Chiral Rabi model with a Stark term and a Kerr term: lowest level of a sector

A doublet (σz = ±1, σ₊ = σ₋† = |↑⟩⟨↓|) couples to untruncated oscillators a and b. In units of a's quantum,
H = a†a + b†b + 2.5σz + 0.25σz a†a + 0.05a†²a² + 1.5(aσ₊ + a†σ₋) + 1.5(b†σ₊ + bσ₋).
Enclose the lowest energy E among the states that H connects to |0,0,↓⟩ (no quanta in a, none in b).

Bounds are rounded outwards (lower ones down, upper ones up). Gaps, misses and percentage errors come from the printed numbers.

aσ₊ annihilates |0,0,↓⟩, and b†σ₊ and a†σ₋ alternately generate |0,0,↓⟩, |0,1,↑⟩, |1,1,↓⟩, |1,2,↑⟩, |2,2,↓⟩, …. In this chain d(n) = ⟨n|H|n⟩ and β(n) = ⟨n−1|H|n⟩², counting sites from 0.
|j,j,↓⟩: d(2j) = j + j − 2.5 − 0.25j + 0.05j(j−1) = 0.05j² + 1.7j − 2.5, β(2j) = 2.25j.
|j,j+1,↑⟩: d(2j+1) = j + (j+1) + 2.5 + 0.25j + 0.05j(j−1) = 0.05j² + 2.2j + 3.5, β(2j+1) = 2.25(j+1).
Thus d = −2.5, 3.5, −0.75, 5.75, 1.1, 8.1, 3.05, 10.55, … and β = 0, 2.25, 2.25, 4.5, 4.5, 6.75, 6.75, 9, ….

For any weight q > 0, a link can lower the energy by at most qψ(n)² + (β/q)ψ(n−1)², by a completed square. So H ≥ diag R, with R(n) = d(n) − q(n) − β(n+1)/q(n+1) and q(0) = 0. The weights q(2j) = j and q(2j+1) = 2.5(j+1) give
R(2j) = 0.05j² + 1.7j − 2.5 − j − 0.9 = 0.05j² + 0.7j − 3.4,
R(2j+1) = 0.05j² + 2.2j + 3.5 − 2.5(j+1) − 2.25 = 0.05j² − 0.3j − 1.25.
So R = −3.4, −1.25, −2.65, −1.5, −1.8, … and E ≥ R(0) = −3.4.

Now keep sites 0 to 5 exact. For the tail, q(2j) = 1.5j and q(2j+1) = 2.5(j+1) give
R(2j) = 0.05j² + 1.7j − 2.5 − 1.5j − 0.9 = 0.05j² + 0.2j − 3.4,
R(2j+1) = 0.05j² + 2.2j + 3.5 − 2.5(j+1) − 1.5 = 0.05j² − 0.3j − 0.5.
Beyond site 5, R(n) ≥ R(6) = −2.35 ≥ x = −2.949, so there the pivots of H − x, eliminated inwards by p(n) = d(n) − x − β(n+1)/p(n+1), are at least q(n). From q(6) = 4.5, rounding down:
p(5): 11.049 − 6.75/4.5 → 9.549
p(4): 4.049 − 6.75/9.549 → 3.342
p(3): 8.699 − 4.5/3.342 → 7.352
p(2): 2.199 − 4.5/7.352 → 1.586
p(1): 6.449 − 2.25/1.586 → 5.03
p(0): 0.449 − 2.25/5.03 → 0.001
All are positive, so E ≥ −2.949. The state ψ = (100, −30, 28, −8, 5, −1) has Σψ² = 11774 and Σdψ² = −25000 + 3150 − 588 + 368 + 27.5 + 8.1 = −22034.4, and the links subtract 2(3000√2.25 + 840√2.25 + 224√4.5 + 40√4.5 + 5√6.75) ≥ 12666, so ⟨H⟩ ≤ (−22034.4 − 12666)/11774 ≤ −2.947.

The coupling lowers the level by S = d(0) − E ≈ 0.447. Each row is a separate certificate, whose pivots keep more digits than the worked ones.
last site kept | lower (pivots) | upper (chain cut there) | gap/S | time
1 | −3.15 (tail) | −2.85 | 0.67 | 3 ms
2 | −2.972 | −2.918 | 0.12 | 4 ms
4 | −2.9480 | −2.9462 | 0.0040 | 3 ms
5 | −2.94748 | −2.94726 | 4.9e-4 | 4 ms
7 | −2.9474449 | −2.9474417 | 7.2e-6 | 4 ms
9 | −2.947444269 | −2.947444239 | 6.7e-8 | 4 ms
(tail): set by the least R further out.

The bound −3.4 misses by 101% of S, of which 50% is ⟨R⟩ − R(0) and 50% the dropped squares. Uncertified, ⟨a†a⟩ ≈ 0.0781, ⟨b†b⟩ ≈ 0.159 and ⟨σz⟩ ≈ −0.837.

Second-order perturbation theory about site 0 gives −2.5 − 2.25/6 ≈ −2.875, which is too high by 16% of S. Fourth order adds (2.25/6²)(2.25/6 − 2.25/1.75) ≈ −0.057, and the sum, −2.932, is too high by 3.5% of S.

With the couplings scaled by λ, new round weights, and the miss and S taken from each row's upper bound:
λ | bound from the least R | E | its miss/S
0.25 | −2.5563 | [−2.5237, −2.5236] | 139%
0.5 | −2.7250 | [−2.5976, −2.5975] | 131%
1.5 | −4.525 | [−3.807, −3.806] | 55%
2 | −6.100 | [−5.431, −5.430] | 23%
3 | −11.70 | [−10.33, −10.32] | 18%